Beyond T2 with three-electron density matrices: the peroxynitrite ion (OONO⁻) with N–O3 at 1.5 Å, (8e, 7o)

The model geometry is planar Cs, with these bond lengths in Å: O1–O2 1.35; N–O2 1.33; N–O3 1.21. Angles: O1–O2–N 118°, O3–N–O2 116°. Dihedral: O1–O2–N–O3 0°. From there N–O3 is set to 1.5 Å, the pieces moving rigidly. H is the Coulomb Hamiltonian of 8 electrons in the 7 natural orbitals of a ¹A′ CASSCF/cc-pVDZ solution, with 12 inner orbitals (11 a′, 1 a″) kept full. This finite model is defined by its integrals in double precision, and its lower bounds say nothing about the continuum.

Orbitals (Cs labels; main atomic weights):
1 (a′): σ(N–O2); O2 2p 50%, N 2p 42%
2 (a″): π(N–O2); O2 2p 50%, N 2p 41%
3 (a′): σ(N–O3); O3 2p 52%, N 2p 43%
4 (a″): mixed π; O3 2p 71%, O2 2p 20%
5 (a″): π*(N–O); N 2p 49%, O3 2p 26%
6 (a′): σ*(N–O3); O3 2p 41%, N 2p 35%
7 (a′): σ*(N–O2); N 2p 49%, O2 2p 27%

The determinant Φ with occupations |2222000⟩ lies at −278.7250 hartree. E is H's lowest singlet eigenvalue, in millihartree (mEh) from there, and −E will be called the correlation energy. How much of the gap that the two-electron conditions leave do the four three-electron conditions close, and which of them matter?

Energy bounds are rounded outwards (lower ones down, upper ones up). The gaps and percentages that follow come from the printed numbers, except the last sentence's shares, which are rounded to add up to 100%.

⟨H⟩ is linear in the one- and two-electron density matrices (the moments), so its minimum under conditions that every state obeys is a lower bound, here certified in interval arithmetic. The minimizing moments are called the optimum. With annihilators a, occupations n = a†a and their total N, ⟨B†B⟩ ≥ 0 for any linear combination B of monomials aa (D), a†a† (Q) or a†a (G). For aaa (T1) or a†aa (T2), the three-electron terms cancel in ⟨B†B + BB†⟩ ≥ 0. The moments are spin-invariant, and obey the sum rules ⟨X(N − 8)⟩ = ⟨XS_z⟩ = 0 for X = 1 or a†a.

Full CI (254 ¹A′ functions) gives a state Ψ with the leading weights |2222000⟩ 0.872, |2220200⟩ 0.035, |2211110⟩ 0.025, |2202020⟩ 0.014, |1122101⟩ 0.011, |2022200⟩ 0.0093. Ψ proves E ≤ −190.3851 and is numerically exact, so a lower bound's gap to that is its own slack. With two-electron moments alone:
conditions | E ≥ | gap | gap over −E | seconds
DQG | −206.66 | 16.2749 | 8.5% | 0.09
DQG+T1 | −198.81 | 8.4249 | 4.4% | 0.2
DQG+T1+T2 | −193.15 | 2.7649 | 1.5% | 1.4

T1 and T2 each ask only that a sum of two squares be positive. With three-electron moments as further unknowns, each square can be held positive alone: ⟨B†B⟩ ≥ 0 for B of type aaa (D3) and a†a†a† (Q3), which add up to T1, and a†aa (E3) and a†a†a (F3), which add up to T2. The sum rules, now also with X = a†a†aa, tie the 56 electron triples to the 28 pairs. The unknowns grow from 353 to 3,871, and the new conditions are matrices of these sizes, by spatial symmetry.
operators | a′ | a″
D3, Q3, spin 1/2 | 56 | 56
D3, Q3, spin 3/2 | 16 | 19
E3, F3, spin 1/2 | 172 | 171
E3, F3, spin 3/2 | 72 | 75

Each line below adds some of them to DQG+T1+T2. An eigenvalue is the least value of a condition's mean square over B with coefficients of norm 1, and the last column has those below −10⁻⁵ of the conditions left out, at the optimum found. That optimum is uncertified. Its three-electron moments do not enter ⟨H⟩ and need not be unique, so one violated inequality can sometimes be mended at no cost, even where the whole condition cannot.
added | E ≥ | gap over −E | share of the DQG+T1+T2 gap closed | seconds | eigenvalues
D3 and Q3 | −193.15 | 1.5% | 0% | 45 | E3 −0.011, F3 −0.013
E3 | −191.291 | 0.48% | 67% | 53 | D3 −0.00001, Q3 −0.0031, F3 −0.0044
F3 | −190.5626 | 0.093% | 94% | 104 | D3 −0.00040, Q3 −0.00009, E3 −0.00087
E3 and F3 | −190.4650 | 0.042% | 97% | 92 | Q3 −0.00010
all four | −190.4477 | 0.033% | 98% | 137 | –

With D3 and Q3, the optimum violates F3, for example on orbitals 3 [σ(N–O3)], 4 [mixed π], 6 [σ*(N–O3)] and 7 [σ*(N–O2)]. Take B₁ = a†₄↑a†₆↓a₇↓ and B₂ = a†₃↓a†₄↑a₇↓.
rounded mean of | Ψ | optimum
B₁†B₁ = (1−n₄↑)(1−n₆↓)n₇↓ = n₇↓ − n₄↑n₇↓ − n₆↓n₇↓ + n₄↑n₆↓n₇↓ | 0.00144 | 0.00144
B₂†B₂ = (1−n₃↓)(1−n₄↑)n₇↓ | 0.00045 | −0.00006
B₁†B₂ = (1−n₄↑)n₇↓a†₃↓a₆↓ | −0.00017 | −0.00074
The last column's −0.00006 for B₂ is already impossible, and the cross term makes it worse. For B = B₁ + 2B₂, ⟨B†B⟩ = 0.00144 − 4×0.00006 − 4×0.00074 = −0.00176, against 0.00256 in Ψ. T2 lets this pass, because the optimum's ⟨BB†⟩ is about 3.6, which makes up for it. Imposing this 2×2 block alone gains next to nothing.

With E3, the optimum violates F3, for example on orbitals 2 [π(N–O2)] and 4 [mixed π]. For B = a†₂↑a†₄↑a₄↓, B†B = (1−n₂↑)(1−n₄↑)n₄↓ = n₄↓ − n₂↑n₄↓ − n₄↑n₄↓ + n₂↑n₄↑n₄↓ has the mean 0.00003 in Ψ, but −0.00019 in that optimum. T2 lets this pass, because the optimum's ⟨BB†⟩ is about 0.014, which makes up for it. Imposing this inequality alone gives E ≥ −191.289, closing 0.2% of the gap of that rung.

The optima can be compared with Ψ. In this selection, n with no arrow counts both spins, and S is an orbital's spin.
rounded mean of | Ψ | all four | DQG+T1+T2 | DQG
n₁ | 1.959 | 1.959 | 1.957 | 1.952
n₂ | 1.956 | 1.956 | 1.954 | 1.944
n₃ | 1.925 | 1.925 | 1.919 | 1.914
n₄ | 1.889 | 1.889 | 1.885 | 1.873
n₅ | 0.154 | 0.154 | 0.159 | 0.174
n₆ | 0.078 | 0.078 | 0.084 | 0.095
n₇ | 0.039 | 0.039 | 0.041 | 0.049
a†₅↑a†₅↓a₄↓a₄↑ | −0.182 | −0.182 | −0.181 | −0.193
a†₆↑a†₆↓a₃↓a₃↑ | −0.123 | −0.123 | −0.128 | −0.135
a†₅↑a†₅↓a₂↓a₂↑ | −0.095 | −0.095 | −0.095 | −0.116
S₃·S₆ | −0.021 | −0.021 | −0.021 | −0.024
S₄·S₅ | −0.018 | −0.018 | −0.020 | −0.016

So −190.4477 ≤ E ≤ −190.3851. The three-electron conditions divide the gap by about 2.7649/0.0626 = 44, for 98 times the run time. What is left is the sum of the certificate's squares in Ψ. In the one found, before rounding, F3 holds 62%, E3 holds 29% and Q3 holds 9%.